A particle in a polyomino of 19 squares

· A B C D · E
· · F G H I J
K L M N O P ·
Q R · · S · ·

A to S are unit squares. Bound the lowest eigenvalue λ of the continuum −∇² in the lettered region, with ψ = 0 on its walls. Then bound the probabilities of some well-occupied squares.

Bounds, including those on probabilities, are rounded outwards (lower ones down, upper ones up). Gaps and the probabilities' ranges come from the printed bounds.

Enlarging the region lowers λ, so the enclosing 7×4 box gives λ ≥ π²(1/49 + 1/16) ≥ 0.8182. Rounding it into a disc of the same area 19 also lowers it (Faber–Krahn), so λ ≥ 2.4048²π/19 ≥ 0.9562. Along a wall-to-wall chord of length ℓ, the kinetic energy is at least π²/ℓ² per unit probability. Summed over the axis-parallel chords through a point, 1/ℓ² is 1/36 + 1/16 = 13/144 in O; 1/25 + 1/16 = 41/400 in H; 1/16 + 1/16 = 1/8 in D; 1/36 + 1/9 = 5/36 in M and N; 1/25 + 1/9 = 34/225 in F and G; 1/16 + 1/9 = 25/144 in B and C; and no less in A, E, I, J, K, L, P, Q, R and S. So λ ≥ 13π²/144 ≥ 0.8910.

The inscribed 3×3 rectangle BCDFGHMNO gives λ ≤ 2π²/9 ≤ 2.194. A better trial state mixes the normalized ground states of two rectangles, each extended by zero: u₁ on BCDFGHMNO (3×3, level 2.194) and u₂ on FGHIMNOP (4×2, level 3.085). Where they overlap, (∫uᵢuⱼ, ∫∇uᵢ·∇uⱼ) is (0.722, 1.24) for u₁u₂. These are rounded to the safe side, and ψ = 10u₁ + 3u₂ has ∫ψ² ≥ 152.32 and ∫|∇ψ|² ≤ 321.565, so λ ≤ 2.112.

Hersch's method gives each shared edge its own number p, and adds p∫ψ² over that edge to the energy on one side and −p∫ψ² on the other, which changes nothing in total. Each square then separates into intervals with these Robin coefficients at their ends (∞ at walls), and λ is at least the lowest square's level. The table gives each interval's two coefficients and its ground state, with rounded constants and coordinates measured within the square, and adds up the exact levels, each rounded down.

square | x ends: ground state | y ends: ground state | level ≥
A | (∞, −2.86): sinh(2.84x) | (∞, ∞): sin(πy) | −8.069 + 9.869 = 1.800
B | (2.86, −0.65): sin(0.448x + 0.16) | (−0.42, ∞): sin(1.25(1−y)) | 0.200 + 1.551 = 1.751
C | (0.65, 0.24): cos(0.892x − 0.63) | (−0.66, ∞): sin(0.976(1−y)) | 0.796 + 0.953 = 1.749
D | (−0.24, ∞): sin(1.40(1−x)) | (−1.07, ∞): sinh(0.461(1−y)) | 1.963 − 0.213 = 1.750
E | (∞, ∞): sin(πx) | (−2.86, ∞): sinh(2.84(1−y)) | 9.869 − 8.069 = 1.800
F | (∞, −0.62): sin(1.03x) | (0.32, 0.42): cos(0.833y − 0.37) | 1.057 + 0.694 = 1.751
G | (0.62, 0.19): cos(0.850x − 0.63) | (0.48, 0.66): cos(1.02y − 0.44) | 0.722 + 1.033 = 1.755
H | (−0.19, 1.24): sin(0.772(1−x) + 0.56) | (0.32, 1.07): cos(1.07y − 0.29) | 0.596 + 1.152 = 1.748
I | (−1.24, 2.11): sinh(1.17(1−x) + 0.63) | (0.37, ∞): sin(1.78(1−y)) | −1.380 + 3.154 = 1.774
J | (−2.11, ∞): sinh(2.04(1−x)) | (∞, 2.86): sin(2.44y) | −4.161 + 5.934 = 1.773
K | (∞, −0.94): sin(0.422x) | (−0.41, ∞): sin(1.26(1−y)) | 0.177 + 1.575 = 1.752
L | (0.94, −1.79): cosh(1.82x + 0.57) | (1.82, ∞): sin(2.25(1−y)) | −3.314 + 5.065 = 1.751
M | (1.79, −0.65): sinh(0.131x + 0.073) | (∞, −0.32): sin(1.34y) | −0.018 + 1.783 = 1.765
N | (0.65, −0.15): cos(0.586x − 0.84) | (∞, −0.48): sin(1.19y) | 0.343 + 1.407 = 1.750
O | (0.15, 0.97): cos(0.951x − 0.16) | (2.86, −0.32): sin(0.925y + 0.31) | 0.905 + 0.855 = 1.760
P | (−0.97, ∞): sin(0.299(1−x)) | (∞, −0.37): sin(1.29y) | 0.089 + 1.668 = 1.757
Q | (∞, −1.44): sinh(1.20x) | (∞, 0.41): sin(1.80y) | −1.442 + 3.223 = 1.781
R | (1.44, ∞): sin(2.16(1−x)) | (∞, −1.82): sinh(1.70y) | 4.661 − 2.901 = 1.760
S | (∞, ∞): sin(πx) | (∞, −2.86): sinh(2.84y) | 9.869 − 8.069 = 1.800

Hence λ ≥ 1.748, set by H. Subdividing tightens this. Each row below uses the optimal p on its grid for the lower bound, and Rayleigh–Ritz with piecewise biquadratic functions for the upper one. Graded parts grow as 1:3:5:… from both ends.

parts per side | numbers p | functions | lower | upper | gap/upper | time
1 | 24 | 49 | 1.754 | 1.879 | 6.7% | 6 ms
2 equal | 124 | 249 | 1.797 | 1.864 | 3.6% | 20 ms
4 equal | 552 | 1105 | 1.826 | 1.859 | 1.8% | 0.2 s
8 equal | 2320 | 4641 | 1.842 | 1.856 | 0.75% | 0.2 s
8 graded | 2320 | 4641 | 1.8479 | 1.8548 | 0.37% | 0.2 s
16 graded | 9504 | 19009 | 1.8525 | 1.8546 | 0.11% | 1.0 s

The certificate's 1.748 closes 88% of the gap between Faber–Krahn's 0.9562 and the upper bound 1.8546.

Add a potential ±v where the ground state has probability P. As a trial state it gives λ(±v) ≤ λ ± vP, so with λ ≤ 1.8546, Hersch's lower bounds on λ(+v) and λ(−v) confine P.

place | v | λ(+v) ≥ | λ(−v) ≥ | proved range of P | best trial state
G | 0.5 | 1.9916 | 1.6989 | 27.4% to 31.2% | 29.3%
H | 0.5 | 1.9416 | 1.7487 | 17.4% to 21.2% | 19.2%
N | 0.5 | 1.9026 | 1.7941 | 9.6% to 12.1% | 10.8%
O | 0.5 | 1.8988 | 1.7953 | 8.8% to 11.9% | 10.3%